Which rows of the Q and G conditions a lower bound can do without

Example 1: acetylene beside beryllium dihydride, 4.40 Å apart (singlet), in 6-31G

Acetylene beside beryllium dihydride, stacked in parallel 4.40 Å apart (atoms 1 to 4 are the first one's). Its nuclei are fixed at these points, in Å:
C1 0 0.597 −1.32
C2 0 −0.597 −1.32
H3 0 1.647 −1.32
H4 0 −1.647 −1.32
Be 0 0 3.08
H6 0 −1.279 3.08
H7 0 1.279 3.08
We keep 14 electrons in 32 localized RHF/6-31G orbitals, and freeze 6 core electrons. Filled in Hartree–Fock: 1 = σ(C1–C2), 2 = πx(C1–C2), 3 = πz(C1–C2), 4 = σ(C1–H3), 5 = σ(C2–H4), 6 = σ(Be–H6), 7 = σ(Be–H7). Empty: 8 = σ*(C1–C2), 9 = πx*(C1–C2), 10 = πz*(C1–C2), 11 = σ*(C1–H3), 12 = σ*(C2–H4), 13 = px(Be), 14 = pz(Be), 15 = σ*(Be–H6), 16 = σ*(Be–H7). Outer (empty, and beyond the valence shells): 17–20 = s, px, py, pz on C1; 21–24 = s, px, py, pz on C2; 25 = s on H3; 26 = s on H4; 27–30 = s, px, py, pz on Be; 31 = s on H6; 32 = s on H7.

H is the Hamiltonian in these orbitals, defined by its integrals rounded to doubles, and E₀ is its lowest singlet energy, in this finite basis and not the continuum. Energies are in millihartree, measured from the Hartree–Fock energy, rounded to −92.55158 hartree. Hartree–Fock means the solution that our iterations reach, which need not be the lowest. Bounds are proved, rounding errors included, and other numbers are only computed. The bounds are rounded outwards, and the windows between them come from the printed numbers, as do percentages. A solve can stop short of its optimum, usually by under 0.1 millihartree, so two solves of the same program can differ slightly.

A lower bound L comes from a semidefinite program that writes H − L as a sum of squares, plus terms that vanish at this electron number and spin. The P, Q and G conditions supply the squares O†O in which O is a sum of terms a_p a_q (P), of terms a†_p a†_q (Q), or of terms a†_p a_q and a constant (G). The T2′ condition supplies (C + u)†(C + u) + (C + v)(C + v)†, whose three-body parts cancel. Here C is a sum of cubic terms a†_p a_q a_r, and u and v are sums of single annihilators. We use the doublet part of T2′, in which C has spin ½ and is a sum of terms E_pq a_r, where E_pq = a†_p↑ a_q↑ + a†_p↓ a_q↓. The dual program minimizes the energy over one- and two-electron density matrices that give the vanishing terms a zero mean and no allowed square a negative one. No real state need have these relaxed density matrices. A square's mean is a quadratic form in its coefficients, so each condition says that this form's matrix has no negative eigenvalue. To write it, we normal-order the terms with respect to Hartree–Fock, and count distinct products of spin-orbital operators as orthonormal.

An upper bound comes from a trial state, for which we try two or more choices of orbitals and starting point, suggested by a rough solve with T2′, and keep the most promising. Apart from the bound, we compute the state's second-order perturbation correction, from a random sample of its terms if there are too many to sum.

A selected-CI trial state of about 500,000 determinants in localized orbitals gives E₀ ≤ −240.8, and second-order perturbation theory would lower its energy by 0.66. P, Q and G give E₀ ≥ −288.0, so the window between the bounds is 47.2 wide.

We also impose T2′ on the 16384 index triples pqr with at most one outer index, and keep it throughout this search. Then E₀ ≥ −248.4, a window of 7.6.

Each of P, Q and G splits into blocks by the spin of O, with a row for each of its orthonormal two-operator terms. The table describes an optimal certificate, apart from its T2′ squares. A block's weight is the sum of its squared coefficients, its rank counts the orthogonal squares that weigh over 1 millihartree, and its slack is the mean of its squares in the trial state. A spin multiplet of squares counts once in the rank, and in full in the weight. With T2′, the ranks can depend on how many squares our solver starts with, and need not be what the optimum requires.
block | rows | rank | weight | slack
singlet P | 528 | 202 | 16000 | 0.3
triplet P | 496 | 174 | 19000 | 0.1
singlet Q | 528 | 7 | 1800 | 0.5
triplet Q | 496 | 0 | under 1 | 0.0
singlet G | 1024 | 64 | 9900 | 2.0
triplet G | 1024 | 28 | 2400 | 0.0

We now remove rows from Q and G, to make the program smaller. We sort the orbitals into classes: c = 2, 3, 9, 10 (most correlated, with an occupation in the trial state more than 0.06 from Hartree–Fock's); f = 1, 4–7 (other filled); e = 8, 11–32 (other empty). The rows c†e of G are the terms a†_p a_q with p in c and q in e, the rows c†e† of Q are the terms a†_p a†_q, and ∗ is any orbital. Each round tries several removals, solves each roughly to find its loss, and keeps the one that loses least per row. We then solve that one accurately, so its bound can differ a little from what the loss suggests. Before solving, we find the rows' weight in the present certificate, and their deletion cost: the mean that the squares would have at the relaxed density matrices, where they now vanish, if we just deleted those terms.

A round's candidates are all such sets of rows, each within one block, that hold over 3.5% of the rows left in Q and G, counting as one any that would remove the same pairs of orbitals from the same block. If we have more than eight to choose from, we try the four with the lowest value of (deletion cost + 0.01 × weight + 0.3)/rows^1.5, and four others at random. We leave out of the tables any whose solve doesn't converge. We stop after 11 rounds, or sooner if our losses reach half the window of P, Q and G, or if a round has fewer than four removals to compare.

Round 1, with 3072 rows of Q and G. We try 8 of the 32 candidates.
removal | rows | weight | deletion cost
(a) f†∗† from triplet Q | 145 | 0.0 | 0.00
(b) e†e† from triplet Q | 253 | 0.0 | 0.00
(c) e†∗† from triplet Q | 460 | 0.0 | 0.00
(d) ∗†∗† from triplet Q | 496 | 0.0 | 0.00
(e) e†f from singlet G | 115 | 21 | 20.8
(f) e†e from singlet G | 529 | 4200 | 25.8
(g) e†∗ from singlet G | 736 | 4300 | 55.9
(h) e†f from triplet G | 115 | 3.8 | 3.7
Losses (here and below, from the unrounded bounds), smallest first: (c) 0.00, (a) 0.00, (b) 0.00, (d) 0.00, (h) 0.02, (e) 5.7, (f) 27.3, (g) 27.8.
We remove (c), which leaves E₀ ≥ −248.4, a window of 7.6.

Round 2, with 2612 rows of Q and G. We try 8 of the 31 candidates.
removal | rows | weight | deletion cost
(a) f†e† from singlet Q | 115 | 8.0 | 0.06
(b) e†e† from singlet Q | 276 | 14 | 14.1
(c) ∗†f from singlet G | 160 | 1000 | 45.6
(d) c†∗ from triplet G | 128 | 110 | 0.08
(e) f†e from triplet G | 115 | 1600 | 3.4
(f) e†c from triplet G | 92 | 0.1 | 0.01
(g) e†∗ from triplet G | 736 | 660 | 3.3
(h) ∗†c from triplet G | 128 | 7.5 | 0.06
Losses, smallest first: (h) 0.00, (f) 0.00, (d) 0.01, (g) 0.03, (e) 0.04, (a) 0.08, (b) 1.7, (c) 15.4.
We remove (h), which leaves E₀ ≥ −248.4, a window of 7.6.

Round 3, with 2484 rows of Q and G. We try 8 of the 29 candidates.
removal | rows | weight | deletion cost
(a) f†e† from singlet Q | 115 | 8.0 | 0.06
(b) ∗†∗† from singlet Q | 528 | 1800 | 0.00
(c) c†e from triplet G | 92 | 73 | 0.03
(d) f†e from triplet G | 115 | 1400 | 3.1
(e) e†e from triplet G | 529 | 610 | 0.04
(f) e†∗ from triplet G | 644 | 610 | 3.0
(g) ∗†f from triplet G | 160 | 21 | 3.4
(h) ∗†∗ from triplet G | 896 | 2100 | 0.00
Losses, smallest first: (c) 0.00, (e) 0.01, (f) 0.01, (d) 0.02, (g) 0.02, (h) 0.02, (a) 0.07, (b) 1.8.
We remove (c), which leaves E₀ ≥ −248.4, a window of 7.6.

Round 4, with 2392 rows of Q and G. We try 8 of the 27 candidates.
removal | rows | weight | deletion cost
(a) c†e† from singlet Q | 92 | 1.1 | 0.81
(b) c†∗† from singlet Q | 122 | 160 | 1.3
(c) f†e† from singlet Q | 115 | 8.1 | 0.07
(d) f†∗ from singlet G | 160 | 4300 | 42.2
(e) f†∗ from triplet G | 140 | 1300 | 2.8
(f) e†e from triplet G | 529 | 570 | 0.03
(g) e†∗ from triplet G | 644 | 570 | 2.8
(h) ∗†∗ from triplet G | 804 | 1800 | 0.00
Losses, smallest first: (g) 0.01, (f) 0.01, (e) 0.02, (h) 0.02, (c) 0.08, (a) 0.17, (b) 0.85, (d) 15.1.
We remove (g), which leaves E₀ ≥ −248.4, a window of 7.6.

Round 5, with 1748 rows of Q and G. We try 8 of the 22 candidates.
removal | rows | weight | deletion cost
(a) c†e† from singlet Q | 92 | 1.1 | 0.82
(b) f†e† from singlet Q | 115 | 8.6 | 0.07
(c) f†e from singlet G | 115 | 3200 | 17.1
(d) e†c from singlet G | 92 | 38 | 8.4
(e) ∗†c from singlet G | 128 | 790 | 15.9
(f) ∗†∗ from singlet G | 1024 | 10000 | 0.10
(g) f†∗ from triplet G | 140 | 150 | 0.00
(h) ∗†∗ from triplet G | 160 | 150 | 0.00
Losses, smallest first: (g) 0.00, (h) 0.00, (b) 0.08, (a) 0.18, (d) 3.0, (c) 5.0, (e) 6.3, (f) 31.1.
We remove (g), which leaves E₀ ≥ −248.4, a window of 7.6.

Round 6, with 1608 rows of Q and G. We try 8 of the 19 candidates.
removal | rows | weight | deletion cost
(a) c†e† from singlet Q | 92 | 1.1 | 0.85
(b) f†e† from singlet Q | 115 | 8.5 | 0.07
(c) e†e† from singlet Q | 276 | 14 | 14.2
(d) e†∗† from singlet Q | 483 | 24 | 15.2
(e) ∗†∗† from singlet Q | 528 | 1800 | 0.00
(f) e†c from singlet G | 92 | 38 | 8.4
(g) ∗†f from singlet G | 160 | 1000 | 45.6
(h) ∗†e from singlet G | 736 | 8200 | 50.6
Losses, smallest first: (b) 0.08, (a) 0.18, (c) 1.8, (e) 1.8, (d) 1.9, (f) 3.0, (g) 17.3, (h) 32.8.
We remove (b), which leaves E₀ ≥ −248.5, a window of 7.7.

Round 7, with 1493 rows of Q and G. We try 8 of the 17 candidates.
removal | rows | weight | deletion cost
(a) c†e† from singlet Q | 92 | 1.1 | 0.84
(b) c†∗† from singlet Q | 122 | 160 | 1.3
(c) e†∗† from singlet Q | 368 | 15 | 14.6
(d) ∗†∗† from singlet Q | 413 | 1800 | 0.00
(e) f†∗ from singlet G | 160 | 4400 | 43.0
(f) e†c from singlet G | 92 | 38 | 8.4
(g) e†f from singlet G | 115 | 21 | 21.0
(h) e†e from singlet G | 529 | 4300 | 26.2
Losses, smallest first: (a) 0.18, (b) 0.85, (c) 1.8, (d) 1.8, (f) 2.9, (g) 5.8, (e) 18.9, (h) 32.2.
We remove (a), which leaves E₀ ≥ −248.7, a window of 7.9.

Round 8, with 1401 rows of Q and G. We try 8 of the 14 candidates.
removal | rows | weight | deletion cost
(a) e†e† from singlet Q | 276 | 13 | 13.0
(b) ∗†∗† from singlet Q | 321 | 1500 | 0.00
(c) c†∗ from singlet G | 128 | 1300 | 13.1
(d) e†f from singlet G | 115 | 21 | 20.9
(e) e†e from singlet G | 529 | 4400 | 26.4
(f) e†∗ from singlet G | 736 | 4400 | 56.6
(g) ∗†c from singlet G | 128 | 820 | 15.8
(h) ∗†∗ from singlet G | 1024 | 10000 | 0.10
Losses, smallest first: (b) 1.6, (a) 1.6, (d) 5.7, (g) 6.3, (c) 6.6, (e) 32.1, (f) 32.6, (h) 33.2.
We remove (b), which leaves E₀ ≥ −250.3, a window of 9.5.

Round 9, with 1080 rows of Q and G. We try 8 of the 12 candidates.
removal | rows | weight | deletion cost
(a) c†e from singlet G | 92 | 730 | 3.4
(b) c†∗ from singlet G | 128 | 1400 | 12.9
(c) f†∗ from singlet G | 160 | 5000 | 44.9
(d) e†e from singlet G | 529 | 4600 | 27.5
(e) e†∗ from singlet G | 736 | 4700 | 58.5
(f) ∗†f from singlet G | 160 | 1100 | 48.1
(g) ∗†e from singlet G | 736 | 9000 | 52.6
(h) ∗†∗ from singlet G | 1024 | 11000 | 0.21
Losses, smallest first: (a) 3.4, (b) 6.4, (f) 17.6, (c) 18.6, (d) 30.7, (e) 31.2, (h) 31.8, (g) 31.8.
We remove (h), which leaves E₀ ≥ −282.1, a window of 41.3.

In all, removing 98% of the rows of Q and G has taken the window from 7.6 to 41.3.

Example 2: methylenecyclobutane with its C2–C5 bond stretched to 2.30 Å, in 6-31G

The definitions and methods carry over from above, with every symbol now referring to this example.

Methylenecyclobutane (C₅H₈, SMILES C=C1CCC1, with its heavy atoms numbered from the left), with its C2–C5 bond stretched from 1.51 to 2.30 Å. Its nuclei are fixed at these points, in Å:
C1 0.152 −0.154 2.12
C2 −0.066 0.033 0.858
C3 −0.186 1.048 −0.232
C4 0.237 0.23 −1.457
C5 −0.156 −1.198 −1.081
H6 0.31 0.676 2.804
H7 0.182 −1.134 2.568
H8 0.395 1.961 −0.049
H9 −1.238 1.337 −0.315
H10 −0.231 0.568 −2.388
H11 1.318 0.286 −1.586
H12 0.572 −1.985 −1.133
H13 −1.192 −1.471 −1.148
We keep 28 electrons in 56 localized RHF/6-31G orbitals, and freeze 10 core electrons. Filled in Hartree–Fock: 1 = σ(C1–C2), 2 = π(C1–C2), 3 = σ(C1–H6), 4 = σ(C1–H7), 5 = σ(C2–C3), 6 = σ(C2–C5), 7 = σ(C3–C4), 8 = σ(C3–H8), 9 = σ(C3–H9), 10 = σ(C4–C5), 11 = σ(C4–H10), 12 = σ(C4–H11), 13 = σ(C5–H12), 14 = σ(C5–H13). Empty: 15 = σ*(C1–C2), 16 = π*(C1–C2), 17 = σ*(C1–H6), 18 = σ*(C1–H7), 19 = σ*(C2–C3), 20 = σ*(C2–C5), 21 = σ*(C3–C4), 22 = σ*(C3–H8), 23 = σ*(C3–H9), 24 = σ*(C4–C5), 25 = σ*(C4–H10), 26 = σ*(C4–H11), 27 = σ*(C5–H12), 28 = σ*(C5–H13). Outer (empty, and beyond the valence shells): 29–32 = s, px, py, pz on C1; 33–36 = s, px, py, pz on C2; 37–40 = s, px, py, pz on C3; 41–44 = s, px, py, pz on C4; 45–48 = s, px, py, pz on C5; 49 = s on H6; 50 = s on H7; 51 = s on H8; 52 = s on H9; 53 = s on H10; 54 = s on H11; 55 = s on H12; 56 = s on H13.

Energies are in millihartree, measured from the Hartree–Fock energy, rounded to −193.75446 hartree.

A selected-CI trial state of about 1.7 million determinants in localized orbitals gives E₀ ≤ −516.9, and second-order perturbation theory would lower its energy by 27.7. P, Q and G give E₀ ≥ −745.3, so the window between the bounds is 228.4 wide.

The table describes an optimal certificate.
block | rows | rank | weight | slack
singlet P | 1596 | 834 | 36000 | 22.7
triplet P | 1540 | 651 | 64000 | 18.6
singlet Q | 1596 | 43 | 2900 | 13.0
triplet Q | 1540 | 4 | 52 | 0.3
singlet G | 3136 | 556 | 65000 | 135.8
triplet G | 3136 | 316 | 30000 | 37.9

We now remove rows from Q and G, to make the program smaller. We sort the orbitals into classes: c = 6, 20 (most correlated, with an occupation in the trial state more than 0.1 from Hartree–Fock's); f = 1–5, 7–14 (other filled); e = 15–19, 21–28 (other empty valence); o = 29–56 (outer). The rows c†o of G are the terms a†_p a_q with p in c and q in o, the rows c†o† of Q are the terms a†_p a†_q, and ∗ is any orbital.

With P, Q and G alone, we pass over any candidate that has 30% or more of the weight that Q and G began with.

Round 1, with 9408 rows of Q and G. We try 8 of the 38 candidates.
removal | rows | weight | deletion cost
(a) o†∗† from singlet Q | 1190 | 23 | 10.7
(b) e†∗† from triplet Q | 637 | 25 | 0.15
(c) o†o† from triplet Q | 378 | 0.0 | 0.00
(d) o†∗† from triplet Q | 1162 | 1.2 | 0.03
(e) ∗†∗† from triplet Q | 1540 | 52 | 0.00
(f) o†o from singlet G | 784 | 6500 | 27.0
(g) ∗†e from singlet G | 728 | 18000 | 455
(h) o†o from triplet G | 784 | 2800 | 3.3
Losses (here and below, from the unrounded bounds), smallest first: (c) 0.00, (d) 0.01, (b) 0.02, (e) 0.02, (h) 6.6, (a) 9.9, (f) 7210, (g) 16400.
We remove (c), which leaves E₀ ≥ −745.3, a window of 228.4.

Round 2, with 9030 rows of Q and G. We try 8 of the 37 candidates.
removal | rows | weight | deletion cost
(a) e†o† from singlet Q | 364 | 3.3 | 3.2
(b) e†o† from triplet Q | 364 | 0.0 | 0.01
(c) e†∗† from triplet Q | 637 | 25 | 0.15
(d) o†∗† from triplet Q | 784 | 1.1 | 0.03
(e) ∗†∗† from triplet Q | 1162 | 52 | 0.00
(f) f†o from singlet G | 364 | 23000 | 68.2
(g) e†o from triplet G | 364 | 3700 | 8.3
(h) ∗†e from triplet G | 728 | 5700 | 78.0
Losses, smallest first: (b) 0.00, (d) 0.02, (c) 0.04, (e) 0.04, (a) 4.3, (g) 8.0, (h) 82.5, (f) 630.
We remove (b), which leaves E₀ ≥ −745.3, a window of 228.4.

Round 3, with 8666 rows of Q and G. We try 8 of the 35 candidates.
removal | rows | weight | deletion cost
(a) f†o† from triplet Q | 364 | 1.0 | 0.02
(b) f†∗† from triplet Q | 637 | 43 | 0.22
(c) o†∗† from triplet Q | 420 | 1.1 | 0.03
(d) ∗†∗† from triplet Q | 798 | 47 | 0.00
(e) e†o from singlet G | 364 | 5500 | 12.5
(f) ∗†e from singlet G | 728 | 18000 | 449
(g) o†f from triplet G | 364 | 16 | 15.6
(h) o†o from triplet G | 784 | 2800 | 3.3
Losses, smallest first: (a) 0.01, (c) 0.02, (b) 0.03, (d) 0.03, (h) 6.6, (g) 9.0, (e) 75.2, (f) 16400.
We remove (a), which leaves E₀ ≥ −745.3, a window of 228.4.

Round 4, with 8302 rows of Q and G. We try 8 of the 32 candidates.
removal | rows | weight | deletion cost
(a) f†o† from singlet Q | 364 | 12 | 0.31
(b) o†∗† from singlet Q | 1190 | 23 | 10.7
(c) ∗†∗† from singlet Q | 1596 | 2900 | 0.00
(d) ∗†∗† from triplet Q | 434 | 27 | 0.00
(e) ∗†f from singlet G | 728 | 7900 | 641
(f) ∗†e from singlet G | 728 | 18000 | 449
(g) e†∗ from triplet G | 728 | 4800 | 77.5
(h) o†e from triplet G | 364 | 240 | 4.2
Losses, smallest first: (d) 0.00, (a) 0.62, (h) 3.1, (b) 9.9, (c) 20.5, (g) 83.6, (e) 16300, (f) 16400.
We remove (d), which leaves E₀ ≥ −745.3, a window of 228.4.

Round 5, with 7868 rows of Q and G. We try 8 of the 31 candidates.
removal | rows | weight | deletion cost
(a) f†o† from singlet Q | 364 | 12 | 0.31
(b) e†o† from singlet Q | 364 | 3.3 | 3.2
(c) o†∗† from singlet Q | 1190 | 23 | 10.7
(d) ∗†∗† from singlet Q | 1596 | 2900 | 0.00
(e) o†e from singlet G | 364 | 460 | 9.8
(f) o†∗ from singlet G | 1568 | 7200 | 144
(g) e†∗ from triplet G | 728 | 4800 | 77.5
(h) ∗†o from triplet G | 1568 | 21000 | 31.9
Losses, smallest first: (a) 0.64, (b) 4.3, (c) 9.9, (d) 20.6, (e) 50.2, (h) 67.1, (g) 85.3, (f) 8160.
We remove (a), which leaves E₀ ≥ −746.0, a window of 229.1.

Round 6, with 7504 rows of Q and G. We try 8 of the 30 candidates.
removal | rows | weight | deletion cost
(a) e†o† from singlet Q | 364 | 3.2 | 3.1
(b) o†o† from singlet Q | 406 | 6.1 | 6.0
(c) o†∗† from singlet Q | 826 | 12 | 10.1
(d) ∗†∗† from singlet Q | 1232 | 2800 | 0.00
(e) e†∗ from triplet G | 728 | 4900 | 77.8
(f) o†∗ from triplet G | 1568 | 3100 | 23.6
(g) ∗†e from triplet G | 728 | 5800 | 78.4
(h) ∗†o from triplet G | 1568 | 21000 | 32.3
Losses, smallest first: (a) 4.1, (b) 6.1, (c) 9.3, (d) 20.0, (f) 36.3, (h) 68.9, (g) 85.5, (e) 86.2.
We remove (c), which leaves E₀ ≥ −755.2, a window of 238.3.

Round 7, with 6678 rows of Q and G. We try 8 of the 27 candidates.
removal | rows | weight | deletion cost
(a) ∗†∗† from singlet Q | 406 | 1200 | 0.00
(b) o†o from singlet G | 784 | 7000 | 30.1
(c) ∗†f from singlet G | 728 | 8500 | 669
(d) o†e from triplet G | 364 | 310 | 5.4
(e) o†o from triplet G | 784 | 3100 | 3.8
(f) o†∗ from triplet G | 1568 | 3500 | 28.2
(g) ∗†f from triplet G | 728 | 2500 | 108
(h) ∗†o from triplet G | 1568 | 23000 | 37.2
Losses, smallest first: (d) 3.9, (e) 7.4, (a) 10.7, (f) 46.7, (h) 84.8, (g) 128, (b) 7460, (c) 17600.
We remove (e), which leaves E₀ ≥ −762.6, a window of 245.7.

Round 8, with 5894 rows of Q and G. We try 8 of the 26 candidates.
removal | rows | weight | deletion cost
(a) ∗†∗† from singlet Q | 406 | 1100 | 0.00
(b) e†o from singlet G | 364 | 5100 | 14.3
(c) o†e from singlet G | 364 | 480 | 10.7
(d) ∗†f from singlet G | 728 | 8600 | 668
(e) e†∗ from triplet G | 728 | 4700 | 89.0
(f) o†e from triplet G | 364 | 210 | 3.8
(g) o†∗ from triplet G | 784 | 240 | 29.7
(h) ∗†e from triplet G | 728 | 6900 | 88.1
Losses, smallest first: (f) 4.0, (a) 9.8, (g) 39.3, (c) 51.8, (b) 79.3, (e) 113, (h) 114, (d) 17600.
We remove (f), which leaves E₀ ≥ −766.6, a window of 249.7.

Round 9, with 5530 rows of Q and G. We try 8 of the 25 candidates.
removal | rows | weight | deletion cost
(a) f†∗† from singlet Q | 286 | 1000 | 19.9
(b) ∗†∗† from singlet Q | 406 | 1100 | 0.00
(c) f†o from singlet G | 364 | 23000 | 76.5
(d) o†e from singlet G | 364 | 520 | 11.4
(e) o†o from singlet G | 784 | 6100 | 28.1
(f) o†∗ from singlet G | 1568 | 6800 | 157
(g) o†∗ from triplet G | 420 | 31 | 27.3
(h) ∗†f from triplet G | 728 | 2500 | 119
Losses, smallest first: (a) 9.9, (b) 10.0, (g) 35.3, (d) 53.6, (h) 145, (c) 673, (e) 9660, (f) 11700.
We remove (b), which leaves E₀ ≥ −776.5, a window of 259.6.

Round 10, with 5124 rows of Q and G. We try 8 of the 22 candidates.
removal | rows | weight | deletion cost
(a) f†o from singlet G | 364 | 23000 | 73.8
(b) o†e from singlet G | 364 | 510 | 11.6
(c) o†∗ from singlet G | 1568 | 6700 | 153
(d) f†∗ from triplet G | 728 | 28000 | 131
(e) e†o from triplet G | 364 | 2300 | 5.4
(f) o†f from triplet G | 364 | 26 | 25.4
(g) o†∗ from triplet G | 420 | 32 | 27.3
(h) ∗†f from triplet G | 728 | 2300 | 126
Losses, smallest first: (e) 8.9, (f) 33.4, (g) 36.1, (b) 51.7, (h) 153, (d) 182, (a) 671, (c) 11700.
We remove (e), which leaves E₀ ≥ −785.4, a window of 268.5.

Round 11, with 4760 rows of Q and G. We try 8 of the 29 candidates.
removal | rows | weight | deletion cost
(a) f†e from singlet G | 169 | 12000 | 288
(b) e†∗ from singlet G | 728 | 11000 | 556
(c) o†e from singlet G | 364 | 470 | 11.3
(d) o†∗ from singlet G | 1568 | 6600 | 153
(e) e†e from triplet G | 169 | 1400 | 5.9
(f) o†f from triplet G | 364 | 27 | 25.8
(g) o†∗ from triplet G | 420 | 32 | 27.6
(h) ∗†e from triplet G | 364 | 7600 | 97.0
Losses, smallest first: (e) 17.8, (f) 34.3, (g) 37.0, (c) 52.2, (h) 174, (a) 2660, (d) 11900, (b) 18600.
We remove (g), which leaves E₀ ≥ −822.3, a window of 305.4.

In all, removing 54% of the rows of Q and G has taken the window from 228.4 to 305.4.

Example 3: acetylene beside the allyl anion, 2.20 Å apart (singlet), in the valence orbitals of 6-31G

The definitions and methods carry over from above, with every symbol now referring to this example.

Acetylene beside the allyl anion, stacked in parallel 2.20 Å apart (atoms 1 to 4 are the first one's). Its nuclei are fixed at these points, in Å:
C1 −1.368 0 0.597
C2 −1.368 0 −0.597
H3 −1.368 0 1.647
H4 −1.368 0 −1.647
C5 0.832 0.183 −1.244
C6 0.832 −0.4 0
C7 0.832 0.183 1.244
H8 0.832 1.259 −1.375
H9 0.832 −0.408 −2.154
H10 0.832 −1.5 0
H11 0.832 1.259 1.375
H12 0.832 −0.408 2.154
We keep 28 electrons in 27 localized RHF/6-31G valence orbitals, freeze 10 core electrons and leave out everything beyond the span of the intrinsic atomic orbitals (built on a minimal ANO-RCC basis). Filled in Hartree–Fock: 1 = σ(C1–C2), 2 = π(C1–C2), 3 = π′(C1–C2), 4 = σ(C1–H3), 5 = σ(C2–H4), 6 = σ(C5–C6), 7 = π(C5–C6), 8 = σ(C5–H8), 9 = σ(C5–H9), 10 = σ(C6–C7), 11 = π(C6–C7), 12 = σ(C6–H10), 13 = σ(C7–H11), 14 = σ(C7–H12). Empty: 15 = σ*(C1–C2), 16 = π*(C1–C2), 17 = π*′(C1–C2), 18 = σ*(C1–H3), 19 = σ*(C2–H4), 20 = σ*(C5–C6), 21 = π*(C5–C6–C7), 22 = σ*(C5–H8), 23 = σ*(C5–H9), 24 = σ*(C6–C7), 25 = σ*(C6–H10), 26 = σ*(C7–H11), 27 = σ*(C7–H12).

Energies are in millihartree, measured from the Hartree–Fock energy, rounded to −193.05247 hartree.

A selected-CI trial state of about 2 million determinants in localized orbitals gives E₀ ≤ −339.5, and second-order perturbation theory would lower its energy by 1.6. P, Q and G give E₀ ≥ −460.2, so the window between the bounds is 120.7 wide.

The table describes an optimal certificate.
block | rows | rank | weight | slack
singlet P | 378 | 51 | 2000 | 5.5
triplet P | 351 | 17 | 2400 | 2.9
singlet Q | 378 | 73 | 4000 | 11.3
triplet Q | 351 | 30 | 5800 | 10.3
singlet G | 729 | 167 | 29000 | 70.3
triplet G | 729 | 92 | 9400 | 20.3

We now remove rows from Q and G, to make the program smaller. We sort the orbitals into classes: π = 2, 3, 7, 11 (filled π); Π = 16, 17, 21 (empty π); f = 1, 4–6, 8–10, 12–14 (other filled); e = 15, 18–20, 22–27 (other empty). The rows π†e of G are the terms a†_p a_q with p in π and q in e, the rows π†e† of Q are the terms a†_p a†_q, and ∗ is any orbital.

With P, Q and G alone, we pass over any candidate that has 30% or more of the weight that Q and G began with.

Round 1, with 2187 rows of Q and G. We try 8 of the 37 candidates.
removal | rows | weight | deletion cost
(a) f†e† from singlet Q | 100 | 590 | 0.56
(b) ∗†∗† from singlet Q | 378 | 4000 | 0.00
(c) π†∗† from triplet Q | 98 | 1100 | 8.9
(d) ∗†∗† from triplet Q | 351 | 5800 | 0.00
(e) π†∗ from triplet G | 108 | 840 | 12.8
(f) f†f from triplet G | 100 | 2000 | 4.4
(g) e†f from triplet G | 100 | 46 | 44.9
(h) ∗†∗ from triplet G | 729 | 9400 | 0.00
Losses (here and below, from the unrounded bounds), smallest first: (a) 1.5, (c) 8.4, (d) 9.3, (f) 12.9, (e) 15.0, (b) 22.9, (g) 27.6, (h) 84.4.
We remove (a), which leaves E₀ ≥ −461.7, a window of 122.2.

Round 2, with 2087 rows of Q and G. We try 8 of the 37 candidates.
removal | rows | weight | deletion cost
(a) f†∗† from singlet Q | 125 | 2800 | 35.0
(b) ∗†∗† from singlet Q | 278 | 3200 | 0.00
(c) e†∗† from triplet Q | 215 | 3900 | 7.7
(d) ∗†∗† from triplet Q | 351 | 5700 | 0.00
(e) f†f from singlet G | 100 | 5200 | 98.3
(f) Π†∗ from triplet G | 81 | 260 | 23.6
(g) ∗†π from triplet G | 108 | 280 | 24.5
(h) ∗†∗ from triplet G | 729 | 9500 | 0.00
Losses, smallest first: (c) 8.7, (d) 9.8, (a) 19.1, (b) 21.4, (f) 27.3, (g) 29.6, (h) 99.6, (e) 8470.
We remove (d), which leaves E₀ ≥ −471.5, a window of 132.0.

Round 3, with 1736 rows of Q and G. We try 8 of the 31 candidates.
removal | rows | weight | deletion cost
(a) Π†∗† from singlet Q | 78 | 190 | 24.4
(b) ∗†∗† from singlet Q | 278 | 4100 | 0.00
(c) e†f from singlet G | 100 | 150 | 150
(d) Π†∗ from triplet G | 81 | 500 | 24.4
(e) f†f from triplet G | 100 | 3500 | 7.2
(f) e†∗ from triplet G | 270 | 2300 | 53.5
(g) ∗†f from triplet G | 270 | 3700 | 54.1
(h) ∗†∗ from triplet G | 729 | 12000 | 0.00
Losses, smallest first: (a) 16.8, (b) 23.4, (d) 29.9, (e) 56.9, (f) 61.5, (g) 116, (h) 183, (c) 721.
We remove (b), which leaves E₀ ≥ −494.9, a window of 155.4.

Round 4, with 1458 rows of Q and G. We try 8 of the 26 candidates.
removal | rows | weight | deletion cost
(a) Π†∗ from singlet G | 81 | 2400 | 229
(b) e†e from singlet G | 100 | 6400 | 133
(c) π†∗ from triplet G | 108 | 1300 | 19.3
(d) e†e from triplet G | 100 | 3000 | 6.7
(e) e†∗ from triplet G | 270 | 3100 | 70.9
(f) ∗†π from triplet G | 108 | 700 | 29.1
(g) ∗†f from triplet G | 270 | 2500 | 71.8
(h) ∗†∗ from triplet G | 729 | 14000 | 0.00
Losses, smallest first: (d) 34.3, (c) 39.2, (f) 50.2, (g) 118, (e) 151, (h) 238, (a) 3140, (b) 12000.
We remove (h), which leaves E₀ ≥ −732.6, a window of 393.1.

In all, removing 67% of the rows of Q and G has taken the window from 120.7 to 393.1.

Example 4: the molecule C₂HBr (SMILES C#CBr), in 6-31G

The definitions and methods carry over from above, with every symbol now referring to this example.

The molecule C₂HBr (SMILES C#CBr, with its heavy atoms numbered from the left). Its nuclei are fixed at these points, in Å:
C1 0 0 2.316
C2 0 0 1.117
Br 0 0 −0.685
H 0 0 3.364
We keep 16 electrons in 31 localized RHF/6-31G orbitals, and freeze 32 core electrons. Filled in Hartree–Fock: 1 = σ(C1–C2), 2 = πx(C1–C2), 3 = πy(C1–C2), 4 = σ(C1–H), 5 = σ(C2–Br), 6 = s(Br), 7 = px(Br), 8 = py(Br). Empty: 9 = σ*(C1–C2), 10 = πx*(C1–C2), 11 = πy*(C1–C2), 12 = σ*(C1–H), 13 = σ*(C2–Br). Outer (empty, and beyond the valence shells): 14–17 = s, px, py, pz on C1; 18–21 = s, px, py, pz on C2; 22–30 = s, px, py, pz, dxy, dyz, dz², dxz, dx²−y² on Br; 31 = s on H.

Energies are in millihartree, measured from the Hartree–Fock energy, rounded to −2648.24297 hartree.

A selected-CI trial state of about 500,000 determinants in localized orbitals gives E₀ ≤ −244.7, and second-order perturbation theory would lower its energy by 2.0. P, Q and G give E₀ ≥ −311.8, so the window between the bounds is 67.1 wide.

The table describes an optimal certificate.
block | rows | rank | weight | slack
singlet P | 496 | 261 | 30000 | 6.6
triplet P | 465 | 196 | 80000 | 6.8
singlet Q | 496 | 23 | 1800 | 4.5
triplet Q | 465 | 5 | 440 | 1.4
singlet G | 961 | 178 | 48000 | 35.5
triplet G | 961 | 104 | 25000 | 12.3

We now remove rows from Q and G, to make the program smaller. We sort the orbitals into classes: n = 6–8 (filled, on one atom); f = 1–5 (other filled); e = 9–31 (empty). The rows n†e of G are the terms a†_p a_q with p in n and q in e, the rows n†e† of Q are the terms a†_p a†_q, and ∗ is any orbital.

With P, Q and G alone, we pass over any candidate that has 30% or more of the weight that Q and G began with.

Round 1, with 2883 rows of Q and G. We try 8 of the 26 candidates.
removal | rows | weight | deletion cost
(a) f†e† from singlet Q | 115 | 53 | 0.66
(b) f†∗† from singlet Q | 145 | 960 | 15.2
(c) ∗†∗† from singlet Q | 496 | 1800 | 0.00
(d) e†e† from triplet Q | 253 | 0.1 | 0.12
(e) e†∗† from triplet Q | 437 | 400 | 0.06
(f) ∗†∗† from triplet Q | 465 | 440 | 0.00
(g) f†∗ from singlet G | 155 | 17000 | 252
(h) e†e from triplet G | 529 | 5800 | 5.3
Losses (here and below, from the unrounded bounds), smallest first: (d) 0.10, (e) 0.67, (f) 0.67, (a) 1.8, (b) 8.8, (h) 9.3, (c) 12.8, (g) 1960.
We remove (d), which leaves E₀ ≥ −311.9, a window of 67.2.

Round 2, with 2630 rows of Q and G. We try 8 of the 29 candidates.
removal | rows | weight | deletion cost
(a) f†e† from singlet Q | 115 | 54 | 0.67
(b) ∗†∗† from singlet Q | 496 | 1800 | 0.00
(c) e†∗† from triplet Q | 184 | 350 | 0.02
(d) ∗†∗† from triplet Q | 212 | 370 | 0.00
(e) f†∗ from singlet G | 155 | 17000 | 253
(f) e†f from singlet G | 115 | 180 | 182
(g) e†f from triplet G | 115 | 33 | 31.5
(h) ∗†n from triplet G | 93 | 460 | 6.9
Losses, smallest first: (c) 0.56, (d) 0.57, (a) 1.8, (h) 7.5, (b) 12.9, (g) 13.5, (f) 972, (e) 2120.
We remove (d), which leaves E₀ ≥ −312.4, a window of 67.7.

Round 3, with 2418 rows of Q and G. We try 8 of the 26 candidates.
removal | rows | weight | deletion cost
(a) f†e† from singlet Q | 115 | 64 | 0.77
(b) e†e† from singlet Q | 276 | 22 | 21.5
(c) e†∗† from singlet Q | 460 | 200 | 22.2
(d) ∗†∗† from singlet Q | 496 | 1900 | 0.00
(e) f†∗ from singlet G | 155 | 17000 | 254
(f) e†∗ from singlet G | 713 | 14000 | 290
(g) ∗†n from singlet G | 93 | 1200 | 58.8
(h) ∗†f from singlet G | 155 | 2600 | 247
Losses, smallest first: (a) 2.0, (b) 12.6, (c) 13.4, (d) 14.0, (g) 158, (h) 2360, (e) 2750, (f) 5180.
We remove (a), which leaves E₀ ≥ −314.4, a window of 69.7.

Round 4, with 2303 rows of Q and G. We try 8 of the 24 candidates.
removal | rows | weight | deletion cost
(a) e†e† from singlet Q | 276 | 20 | 19.5
(b) e†∗† from singlet Q | 345 | 98 | 20.3
(c) ∗†∗† from singlet Q | 381 | 1600 | 0.00
(d) n†∗ from singlet G | 93 | 17000 | 51.9
(e) f†e from singlet G | 115 | 15000 | 186
(f) ∗†f from singlet G | 155 | 2700 | 252
(g) e†∗ from triplet G | 713 | 6400 | 42.6
(h) ∗†f from triplet G | 155 | 1100 | 36.3
Losses, smallest first: (a) 11.1, (b) 11.5, (c) 12.0, (h) 34.2, (g) 45.2, (d) 250, (e) 1400, (f) 2660.
We remove (c), which leaves E₀ ≥ −326.4, a window of 81.7.

Round 5, with 1922 rows of Q and G. We try 8 of the 24 candidates.
removal | rows | weight | deletion cost
(a) f†e from singlet G | 115 | 14000 | 190
(b) f†∗ from singlet G | 155 | 17000 | 270
(c) e†f from singlet G | 115 | 190 | 189
(d) e†n from triplet G | 69 | 9.6 | 9.3
(e) e†e from triplet G | 529 | 7300 | 7.3
(f) e†∗ from triplet G | 713 | 7300 | 51.8
(g) ∗†n from triplet G | 93 | 340 | 11.3
(h) ∗†f from triplet G | 155 | 990 | 41.8
Losses, smallest first: (d) 6.8, (g) 12.9, (e) 17.4, (h) 39.9, (f) 70.1, (c) 1000, (a) 1440, (b) 3530.
We remove (e), which leaves E₀ ≥ −343.8, a window of 99.1.

Round 6, with 1393 rows of Q and G. We try 8 of the 23 candidates.
removal | rows | weight | deletion cost
(a) n†e from singlet G | 69 | 16000 | 34.7
(b) n†∗ from singlet G | 93 | 18000 | 67.5
(c) e†e from singlet G | 529 | 15000 | 77.1
(d) ∗†f from singlet G | 155 | 3100 | 271
(e) e†n from triplet G | 69 | 12 | 11.6
(f) e†∗ from triplet G | 184 | 59 | 56.2
(g) ∗†n from triplet G | 93 | 310 | 13.0
(h) ∗†∗ from triplet G | 432 | 22000 | 0.01
Losses, smallest first: (e) 13.5, (g) 16.5, (f) 52.7, (h) 64.0, (a) 286, (b) 442, (d) 3370, (c) 6030.
We remove (h), which leaves E₀ ≥ −407.8, a window of 163.1.

In all, removing 67% of the rows of Q and G has taken the window from 67.1 to 163.1.